Weighted cluster bounds for the extended Hubbard model on the anisotropic triangular lattice at n = 7/5

Spin-½ electrons move on an infinite two-dimensional lattice. The bond vectors, in the lattice basis, are of two types:
  α (sides): (1,0), (0,1), with t = 1, V = 2
  β (one diagonal): (1,1), with t = 0.8, V = 1.6
Each site has six bonds.

  H = Σ_bonds [−t T_ij + V n_i n_j] + Σ_sites U d_i,

with T_ij = Σ_σ (c†_iσ c_jσ + h.c.), n_i = n_i↑ + n_i↓ and d_i = n_i↑ n_i↓. Here U = 5. There are n = 7/5 electrons per site, and e is the ground-state energy per site. How well do clusters of 2 to 8 sites bound e from below?

Bounds are rounded outwards (lower ones down, upper ones up), and levels are rounded down unless marked “about”; a tiny safety margin can shift even round values. Unless stated otherwise, gaps and percentages come from the printed numbers.

Single bonds. Sharing each site's terms equally among its bonds writes H − μ Σ n_i, with μ = 27, as a sum of two-site operators h.
  α, 2 per cell: h = −T_12 + 2 n_1 n_2 + (5/6)(d_1 + d_2) − 4.5(n_1 + n_2). Its covalent and even ionic singlets form [[−7, −2], [−2, −49/6]]. With N = 0 to 4 electrons the lowest levels are 0, −5.5, −29/3, −29/3 and −25/3.
  β, 1 per cell: h = −0.8 T_12 + 1.6 n_1 n_2 + (5/6)(d_1 + d_2) − 4.5(n_1 + n_2). Its covalent and even ionic singlets form [[−7.4, −1.6], [−1.6, −49/6]]. The levels are 0, −5.3, −9.4287, −154/15 and −149/15.
A cell has ⟨Σ n_i⟩ = 1.4, so e ≥ 2 × (−9.6667) − 10.2667 + 27 × 1.4 = 8.1999.

Upper bounds come from trial states. Uncorrelated sites, filled at random so as to minimize just the on-site terms, have energy 12.976. A Hartree–Fock state in a tripled cell (local spins up to 0.12, a net spin of 0.03 per site, densities that differ by up to 1.38 on equivalent sites) gives e ≤ 11.7281. Separate strips holding 5/6 of the bonds, in matrix-product states of bond dimension 50, give e ≤ 11.8101. A gap is the distance from a lower bound to 11.7281, relative to the energy 12.976 − 11.7281 = 1.2479 gained over the uncorrelated sites.

Anderson's clusters. Averaging a ground state over the lattice's symmetries keeps its energy and gives equivalent terms equal means. So if a cluster operator h has the same total coefficient, for each type of term, as one cell of H − μ Σ n_i, then e − 1.4μ = ⟨h⟩, which is at least the lowest level λ of h over all sectors of particle number and Sᶻ. Each bound has its own best μ, and a cluster's means refer to a mixture of the lowest states of h with the right density. The table gives the lower bound on e when each total is shared equally, and when the shares are optimized. Sites are named by position, so 10 is the site at (1,0).
row | sites | shape | bonds | largest sector | equal weights | optimized | gap | seconds
(a) | 00 01 11 | triangle | 2α 1β | 9 | 9.9435 | 10.6383 | 87% | <0.1
(b) | 00 01 10 11 | two triangles | 4α 1β | 36 | 8.2574 | 10.9397 | 63% | <0.1
(c) | 00 01 02 11 12 | three triangles | 5α 2β | 100 | 8.4649 | 11.0616 | 53% | 0.3
(d) | 00 01 02 10 11 12 | four triangles | 7α 2β | 400 | 8.6371 | 11.1439 | 47% | 0.7
(e) | 00 01 10 11 12 21 | four triangles | 6α 3β | 400 | 7.6373 | 11.1630 | 45% | 1
(f) | 00 01 10 11 12 21 22 | six triangles | 8α 4β | 1225 | 8.7378 | 11.2392 | 39% | 2
(g) | 00 01 02 10 11 12 21 22 | seven triangles | 10α 4β | 4900 | 8.8797 | 11.3143 | 33% | 13
With equal weights (b), (c), (d), (e), (f) and (g) each lose to some smaller cluster. Optimized, (a) with 3 sites beats every equal-weight row.

Number the sites as listed, from 1. Row (a) has bonds α 12 23, β 13. Its optimized weights, at μ = 24.84, round to
  h = −2(T_12 + T_23)/2 − 0.8 T_13 + 3.2(d_1 + d_3)/2 + 1.8 d_2 + 4(n_1 n_2 + n_2 n_3)/2 + 1.6 n_1 n_3 − 15.74(n_1 + n_3)/2 − 9.1 n_2.
With 0, 1, 2, … electrons the lowest levels are about 0.00, −10.32, −18.77, −22.37, −24.140, −24.138, −22.28. The proved minimum gives e ≥ −24.1401 + 24.84 × 1.4 = 10.6359. A separate certificate, not shown, has less rounded coefficients, and its own minimum over all particle numbers gives 10.6383.

Row (d) has bonds α 12 14 23 25 36 45 56, β 15 26. Its optimized weights, at μ = 22.33, round to
  h = −0.59(T_12 + T_56)/2 − 0.4(T_14 + T_36)/2 − 0.47(T_23 + T_45)/2 − 0.54 T_25 − 0.8(T_15 + T_26)/2 + 1.39(d_1 + d_6)/2 + 3.16(d_2 + d_5)/2 + 0.45(d_3 + d_4)/2 + 1.4(n_1 n_2 + n_5 n_6)/2 + 0.6(n_1 n_4 + n_3 n_6)/2 + 0.73(n_2 n_3 + n_4 n_5)/2 + 1.27 n_2 n_5 + 1.6(n_1 n_5 + n_2 n_6)/2 − 6.97(n_1 + n_6)/2 − 12.74(n_2 + n_5)/2 − 2.62(n_3 + n_4)/2.
The levels are about 0.00, −7.06, −12.77, −16.03, −18.04, −18.92, −19.57, −19.91, −20.117, −20.122, −20.07, −19.32, −17.26. The proved minimum gives e ≥ −20.1218 + 22.33 × 1.4 = 11.1402. A separate certificate with less rounded coefficients gives 11.1439.

Row (e) has bonds α 12 13 24 34 45 46, β 14 25 36. Its optimized weights, at μ = 22.2, round to
  h = −0.56(T_12 + T_13)/2 − 0.9(T_24 + T_34)/2 − 0.54(T_45 + T_46)/2 − 0.46 T_14 − 0.34(T_25 + T_36)/2 + 0.81 d_1 + 1.3(d_2 + d_3)/2 + 2.64 d_4 + 0.25(d_5 + d_6)/2 + 1.12(n_1 n_2 + n_1 n_3)/2 + 2.06(n_2 n_4 + n_3 n_4)/2 + 0.82(n_4 n_5 + n_4 n_6)/2 + 1.15 n_1 n_4 + 0.45(n_2 n_5 + n_3 n_6)/2 − 4.23 n_1 − 6.94(n_2 + n_3)/2 − 8.75 n_4 − 2.28(n_5 + n_6)/2.
The levels are about 0.00, −8.90, −15.30, −17.34, −18.64, −19.37, −19.924, −19.916, −19.917, −19.919, −19.920, −19.34, −17.00. The proved minimum gives e ≥ −19.9238 + 22.2 × 1.4 = 11.1562. A separate certificate with less rounded coefficients gives 11.1630.

Row (f) has bonds α 12 13 24 34 45 46 57 67, β 14 25 36 47. In its certificate, at μ = 22.13, h is the sum over rows of the coefficient times the average of the operators.
operators | equal share | mean at equal shares (uncertified) | optimized coefficient, rounded
T_ij on α bonds, total −2:
  T_12, T_13, T_57, T_67 | 1/2 | 0.71 | −0.56
  T_24, T_34, T_45, T_46 | 1/2 | 0.35 | −1.44
T_ij on β bonds, total −0.8:
  T_14, T_47 | 1/2 | 0.26 | −0.48
  T_25, T_36 | 1/2 | 0.31 | −0.32
d_i, total 5:
  d_1, d_7 | 2/7 | 0.41 | 0.65
  d_2, d_3, d_5, d_6 | 4/7 | 0.74 | 1.7
  d_4 | 1/7 | 0.002 | 2.65
n_i n_j on α bonds, total 4:
  n_1 n_2, n_1 n_3, n_5 n_7, n_6 n_7 | 1/2 | 2.30 | 1.11
  n_2 n_4, n_3 n_4, n_4 n_5, n_4 n_6 | 1/2 | 0.13 | 2.89
n_i n_j on β bonds, total 1.6:
  n_1 n_4, n_4 n_7 | 1/2 | 0.11 | 1.31
  n_2 n_5, n_3 n_6 | 1/2 | 2.98 | 0.29
n_i, total −22.13:
  n_1, n_7 | 2/7 | 1.39 | −4.21
  n_2, n_3, n_5, n_6 | 4/7 | 1.73 | −8.89
  n_4 | 1/7 | 0.08 | −9.03
The levels are about 0.00, −9.13, −15.68, −16.65, −17.59, −18.39, −19.02, −19.48, −19.735, −19.736, −19.744, −19.730, −19.749, −19.18, −16.86. The proved minimum gives e ≥ −19.7489 + 22.13 × 1.4 = 11.2331. A separate certificate with less rounded coefficients gives 11.2392. Equal weights let ⟨n_2 n_5⟩ exceed ⟨n_1 n_4⟩ by 2.87, and the optimum brings both to about 1.93.

Reweighting (f) gains 2.5014, or 84% of its gap at equal weights. By the unrounded bounds of separate runs, reweighting only n_i gives 92% of that gain, only n_i n_j gives 87%, only d_i gives 71% and only T_ij gives 5%. Reweighting all but n_i gives 91%, all but n_i n_j gives 96%, all but d_i gives 97% and all but T_ij gives 94%.

The gap 0.4889 of (f) splits among the terms of H by the difference of their uncertified means:
term | coefficient per site | mean in the bound | in the best trial state | part of the gap
T_ij on α bonds | −2 | 0.77734 | 0.38991 | 0.775
T_ij on β bonds | −0.8 | −0.03165 | 0.12325 | −0.124
d_i | 5 | 0.46305 | 0.59103 | 0.640
n_i n_j on α bonds | 4 | 1.84175 | 1.71710 | −0.499
n_i n_j on β bonds | 1.6 | 1.92897 | 1.73930 | −0.303

Result: 11.3143 ≤ e ≤ 11.7281, a gap of 33%. The lower bound comes from row (g), by a separate certificate that is not shown.